Metropolis dynamics of a binary source with two bits of memory

A doubly infinite stationary sequence of bits continues with a 1 after 00, 01, 10 and 11 with probabilities 3/4, 1/4, 3/4 and 1/3. Each site flips at the rate min(1, new probability/old probability). Bound the generator's gap Δ in equilibrium.

All bounds are rounded outwards (lower ones down, upper ones up), and the certificate's g − Σa is rounded down. The percentage width comes from the printed bounds, as does the percentage after “at least”, which is rounded down.

Minus the generator is H = Σhᵢ, where hᵢ flips site i (the dot), and is a projector times the sum g of its two rates:
context | 0 → 1 | 1 → 0 | g
00·00 00·01 10·00 10·01 | 1 | 1/9 | 10/9
00·10 01·00 01·01 10·10 | 8/9 | 1 | 17/9
00·11 10·11 11·00 11·01 | 1 | 3/4 | 7/4
01·10 | 32/243 | 1 | 275/243
01·11 11·10 | 16/81 | 1 | 97/81
11·11 | 8/27 | 1 | 35/27

Path coupling gives Δ ≥ κ if a one-site difference between two copies always heals faster, by κ, than it spreads. It spreads to a neighbour at the difference of that neighbour's two flip rates. The worst contexts, one for each net rate:
context | healing rate | spreading rates at offsets −2,−1,1,2 | net
0001·1011 | 275/243 | 1/9, 23/36, 23/36, 8/81 | −173/486
0001·1000 | 275/243 | 1/9, 23/36, 23/36, 1/9 | −179/486
0010·0100 | 10/9 | 0, 184/243, 184/243, 0 | −98/243
0010·0110 | 10/9 | 0, 184/243, 65/81, 0 | −109/243
0110·0110 | 10/9 | 0, 65/81, 65/81, 0 | −40/81
So it fails.

On 2 free sites (in parentheses) between fixed ones, the slowest blocks of H are
00(00,01,10,11)00 (and 3 more with this spectrum): [[18,−9,−9,0], [−1,9,0,−8], [−1,0,9,−8], [0,−9,−9,18]]/9, eigenvalues 0, 1, 2, 3
00(00,01,10,11)10 (and 3 more with this spectrum): [[1836,−864,−972,0], [−972,1944,0,−972], [−108,0,236,−128], [0,−729,−972,1701]]/972, characteristic polynomial x(8748x³ − 51453x² + 88099x − 42706), eigenvalues 0, 0.831, 1.82, 3.24
00(00,01,10,11)11 (and 3 more with this spectrum): [[648,−324,−324,0], [−243,567,0,−324], [−36,0,100,−64], [0,−243,−324,567]]/324, characteristic polynomial x(1296x³ − 7528x² + 12897x − 6254), eigenvalues 0, 0.828, 1.88, 3.10
01(00,01,10,11)11 (and 1 more with this spectrum): [[612,−324,−288,0], [−243,307,0,−64], [−324,0,420,−96], [0,−324,−324,648]]/324, eigenvalues 0, 1.11, 1.97, 3.05
11(00,01,10,11)11: [[216,−108,−108,0], [−81,113,0,−32], [−81,0,113,−32], [0,−108,−108,216]]/108, eigenvalues 0, 113/108, 2, 329/108

On 3 free sites, the slowest blocks of H are
00(000,001,010,011,100,101,110,111)00 (and 3 more with this spectrum): [[2916,−972,−972,0,−972,0,0,0], [−108,1944,0,−864,0,−972,0,0], [−108,0,1836,−864,0,0,−864,0], [0,−972,−972,2916,0,0,0,−972], [−108,0,0,0,1944,−972,−864,0], [0,−108,0,0,−108,344,0,−128], [0,0,−972,0,−972,0,2916,−972], [0,0,0,−729,0,−972,−729,2430]]/972, eigenvalues 0, 0.633, (15 − √41)/6, 2.00, 2.23, …
11(000,001,010,011,100,101,110,111)11: [[972,−324,−324,0,−324,0,0,0], [−243,891,0,−324,0,−324,0,0], [−36,0,164,−64,0,0,−64,0], [0,−243,−324,663,0,0,0,−96], [−243,0,0,0,891,−324,−324,0], [0,−243,0,0,−243,582,0,−96], [0,0,−324,0,−243,0,663,−96], [0,0,0,−324,0,−324,−324,972]]/324, eigenvalues 0, 0.664, 1.46, 2.00, 2.32, …

A short certificate, checked exactly, is M = 0.5{h₁,h₂} + 0.5{h₂,h₃} + {h₁,h₃} + ΣᵢΣ_P aᵢ(P) g(P) Pᵢ ≥ 0, where h = Σg(P) P, with one projector P for each context:
context | g | a₁, a₂, a₃ | g − Σa
00·00 | 10/9 | 0.4, 0, 0.43 | 0.281
00·01 | 10/9 | 0.4, 0.2, 0.23 | 0.281
00·10 | 17/9 | 0.5, 1.2, −0.1 | 0.288
00·11 | 7/4 | 0.4, 1.1, −0.03 | 0.28
01·00 | 17/9 | −0.05, 1.18, 0.47 | 0.288
01·01 | 17/9 | 0.3, 0.75, 0.55 | 0.288
01·10 | 275/243 | 0.45, 0, 0.4 | 0.281
01·11 | 97/81 | 0.35, 0.2, 0.36 | 0.287
10·00 | 10/9 | 0.35, 0.2, 0.28 | 0.281
10·01 | 10/9 | 0.45, 0, 0.38 | 0.281
10·10 | 17/9 | 0.53, 0.76, 0.31 | 0.288
10·11 | 7/4 | 0.15, 1, 0.32 | 0.28
11·00 | 7/4 | −0.05, 1.1, 0.42 | 0.28
11·01 | 7/4 | 0.4, 1, 0.07 | 0.28
11·10 | 97/81 | 0.4, 0.2, 0.31 | 0.287
11·11 | 35/27 | 0.5, 0, 0.51 | 0.286
The anticommutators have total weight 1 at each distance up to 2, as in H², and farther terms commute and have products ≥ 0. So the translates of M add up to at most H² − 0.28H, and Δ ≥ 0.28.

The transfer matrix on 00, 01, 10, 11 is [[3,9,0,0], [0,0,9,3], [3,9,0,0], [0,0,8,4]]/12. From x(x − 1)(48x² + 20x − 3) = 0 its top eigenvalue is 1, with left vector (8, 24, 24, 9) and right (1, 1, 1, 1). So P(000) = 2/65, P(001) = 6/65, P(010) = 18/65, P(011) = 6/65, P(100) = 6/65, P(101) = 18/65, P(110) = 6/65, P(111) = 3/65.

Upper bounds. A test function Σₓe^(ikx)uₓ gives Δ ≤ f/S, its Dirichlet form over its variance, per site. Below, [w] is 1 where the string w occurs and 0 elsewhere. For u = [0] at k = π, f sums probability × rate × |change|² over one direction of each move that contributes: 0(1→0)0 18/65 × 1/9 × 1; 0(1→0)10 4/65 × 1 × 1; 0(1→0)11 2/65 × 3/4 × 1; 1(1→0)1 3/65 × 1 × 1; 01(1→0)0 4/65 × 1 × 1; 11(1→0)0 2/65 × 3/4 × 1. S is the Fourier sum of the covariances at all distances, and both come from unrounded values. The best few distinct bounds from each length of string, with k the best multiple of π/2 or π/3 for each u:
u | mean | covariance at distance 0, 1, … | k | S | f | Δ ≤
[0] | 32/65 | 1056/4225, −504/4225, 276/4225 | π | 96/125 | 16/65 | 25/78
[00] | 8/65 | 456/4225, 66/4225, −63/8450 | 2π/3 | 0.108 | 1/5 | 1.86
[01] | 24/65 | 984/4225, −576/4225, 603/8450 | π | 264/325 | 27/65 | 45/88
[010] | 18/65 | 846/4225, −324/4225, 0.0791 | π | 1098/1625 | 10/39 | 0.380
[101] | 18/65 | 846/4225, −324/4225, 0.0791 | π | 9/13 | 33/130 | 11/30
[0101] | 27/130 | 0.165, −729/16900, 0.0737, −729/16900 | π | 189/325 | 617/2080 | 0.511
Optimizing u on 3, 4, 5, 7, 9 sites (4, 8, 16, 64, 256 parameters, 0.6 s) gives Δ ≤ 0.3152, 0.3145, 0.3144, 0.3143, 0.3143 at k = π.

Lower bounds. Let εₘ be the least nonzero level of m consecutive terms with the worst fixed boundary. Terms more than 2 apart commute, so their products are ≥ 0, and ‖h‖ ≤ 17/9. Squaring the block and adding its translates, as Knabe did, then gives Δ ≥ (mεₘ − 2² × 17/9)/(m − 2), which no length below makes positive. More flexibly, a semidefinite program makes Σᵢⱼhᵢhⱼ/(m − |i − j|) − γΣhᵢ/m + Y⊗1 − 1⊗Y ≥ 0 on the block, where Y acts on the excited states of m − 1 terms, within each class of strings that they connect. Over all translates Y cancels and only distant products are missing, so H² ≥ γH and Δ ≥ γ.
m | largest matrix | εₘ ≥ | that boundary | unknowns in Y | γ | seconds
3 | 8 | 0.6333 | 00…00 | 96 | 0.3055 | 0.1
4 | 16 | 0.5476 | 00…11 | 448 | 0.3093 | 0.2
5 | 32 | 0.4840 | 00…00 | 1920 | 0.3125 | 2
6 | 64 | 0.4447 | 00…11 | – | not run | 0.03
7 | 128 | 0.4160 | 11…11 | – | not run | 0.1
8 | 256 | 0.3968 | 00…11 | – | not run | 0.6

What mattered at m = 5. Each version of that inequality is limited by a worst block state (uncertified), whose products at distance 0, 1, … add up to about the best γ, in units of its energy. With Y = 0 it has 10.4, 24.0, 31.2, 24.0, 10.4% of its energy on successive terms (averaged over degenerate states), whereas Y forces equal shares.
version | % of its energy in the leading contexts | products by distance | γ
Y = 0 | 01·10: 18, 10·01: 13, 01·01: 12, 10·10: 12, the rest: 45 | 1.532, −1.225, −0.107, 0.001, 0.0001 | 0.201
no products beyond distance 2 | 01·01: 16, 10·10: 16, 01·10: 16, 10·01: 14, the rest: 38 | 1.542, −1.135, −0.098 | 0.3097
full | 01·01: 17, 10·10: 17, 01·10: 14, 10·01: 13, the rest: 39 | 1.553, −1.144, −0.098, 0.002, 0.0004 | 0.3125

So 0.3125 ≤ Δ ≤ 0.3143, a width of 0.57% of the upper bound. The level ε₈ exceeds Δ by at least 26%.